A particle in a wavy disc with the harmonics 2 and 4

A hard wall follows (0.8ρ cos t, ρ sin t), with ρ = 1 − 0.15 cos 2t − 0.05 cos 4t. Bound the lowest eigenvalue λ of the continuum −∇² inside.

Bounds, including those on the sums u and v, are rounded outwards (lower ones down, upper ones up). Percentages come from the printed bounds.

The area is 0.81π, so Faber–Krahn gives λ ≥ 7.139. In polar coordinates, these two sums solve −∇²ψ = k²ψ exactly, for k = 2.82 and 2.91:

u = J₀(2.82r) − 0.86 J₂(2.82r) cos 2θ − 1.1 J₄(2.82r) cos 4θ − 4.1 J₆(2.82r) cos 6θ
v = J₀(2.91r) − 0.87 J₂(2.91r) cos 2θ − J₄(2.91r) cos 4θ − 3.6 J₆(2.91r) cos 6θ

Along the part of the wall that symmetry doesn't repeat, with each term rounded to four decimals and left out if that gives zero:

t | r, θ | u on the wall | v on the wall
0° | 0.640, 0.0° | 0.3372 − 0.2643 − 0.0258 − 0.0027 = 0.0444 | 0.3037 − 0.2793 − 0.0263 − 0.0029 = −0.0048
7.5° | 0.653, 9.3° | 0.3166 − 0.2573 − 0.0220 − 0.0017 = 0.0356 | 0.2824 − 0.2717 − 0.0224 − 0.0018 = −0.0135
15° | 0.689, 18.5° | 0.2574 − 0.2332 − 0.0092 + 0.0015 = 0.0165 | 0.2215 − 0.2457 − 0.0094 + 0.0016 = −0.0320
22.5° | 0.744, 27.4° | 0.1677 − 0.1858 + 0.0148 + 0.0062 = 0.0029 | 0.1299 − 0.1949 + 0.0150 + 0.0065 = −0.0435
30° | 0.812, 35.8° | 0.0615 − 0.1116 + 0.0482 + 0.0087 = 0.0068 | 0.0224 − 0.1164 + 0.0488 + 0.0091 = −0.0361
37.5° | 0.883, 43.8° | −0.0440 − 0.0159 + 0.0799 + 0.0021 = 0.0221 | −0.0829 − 0.0165 + 0.0806 + 0.0022 = −0.0166
45° | 0.951, 51.3° | −0.1341 + 0.0883 + 0.0923 − 0.0157 = 0.0308 | −0.1713 + 0.0908 + 0.0928 − 0.0164 = −0.0041
52.5° | 1.007, 58.5° | −0.2015 + 0.1869 + 0.0725 − 0.0344 = 0.0235 | −0.2359 + 0.1908 + 0.0726 − 0.0358 = −0.0083
60° | 1.049, 65.2° | −0.2459 + 0.2706 + 0.0222 − 0.0371 = 0.0098 | −0.2777 + 0.2744 + 0.0222 − 0.0385 = −0.0196
67.5° | 1.077, 71.7° | −0.2719 + 0.3356 − 0.0432 − 0.0170 = 0.0035 | −0.3017 + 0.3389 − 0.0431 − 0.0176 = −0.0235
75° | 1.091, 77.9° | −0.2854 + 0.3816 − 0.1041 + 0.0160 = 0.0081 | −0.3139 + 0.3844 − 0.1038 + 0.0166 = −0.0167
82.5° | 1.098, 84.0° | −0.2911 + 0.4090 − 0.1458 + 0.0447 = 0.0168 | −0.3191 + 0.4116 − 0.1453 + 0.0463 = −0.0065
90° | 1.100, 90.0° | −0.2927 + 0.4181 − 0.1605 + 0.0558 = 0.0207 | −0.3204 + 0.4206 − 0.1599 + 0.0578 = −0.0019

A fine grid with a bound on the second derivative proves u ≥ 0.0021 and v ≤ −0.0018 on the whole wall. As v(0) = 1, a nodal domain of v lies inside, so λ ≤ 2.91² = 8.4681. If u were negative somewhere inside, that nodal domain would have the level 2.82², and so by Faber–Krahn an area of at least 0.7272π. For r ≤ 0.3, |Jₘ(x)| ≤ (x/2)ᵐ/m! gives u ≥ J₀(0.846) − 0.079 > 0. The remaining area 0.72π is too small. So u is positive, and by Barta λ ≥ 2.82² = 7.9524. Linear programs for the coefficients, which must leave a margin for the gaps in the grid, give:

highest order | lower | upper | gap/upper | time
0 | 4.7 | 14.2 | 67% | 0.2 s
2 | 7.23 | 9.26 | 22% | 0.2 s
4 | 7.82 | 8.60 | 9.1% | 0.3 s
8 | 8.08 | 8.32 | 2.9% | 0.4 s
14 | 8.168 | 8.224 | 0.68% | 0.6 s
22 | 8.184 | 8.207 | 0.28% | 0.9 s
34 | 8.185 | 8.206 | 0.26% | 1.2 s

The best lower bound, 8.185, beats Faber–Krahn by 15%.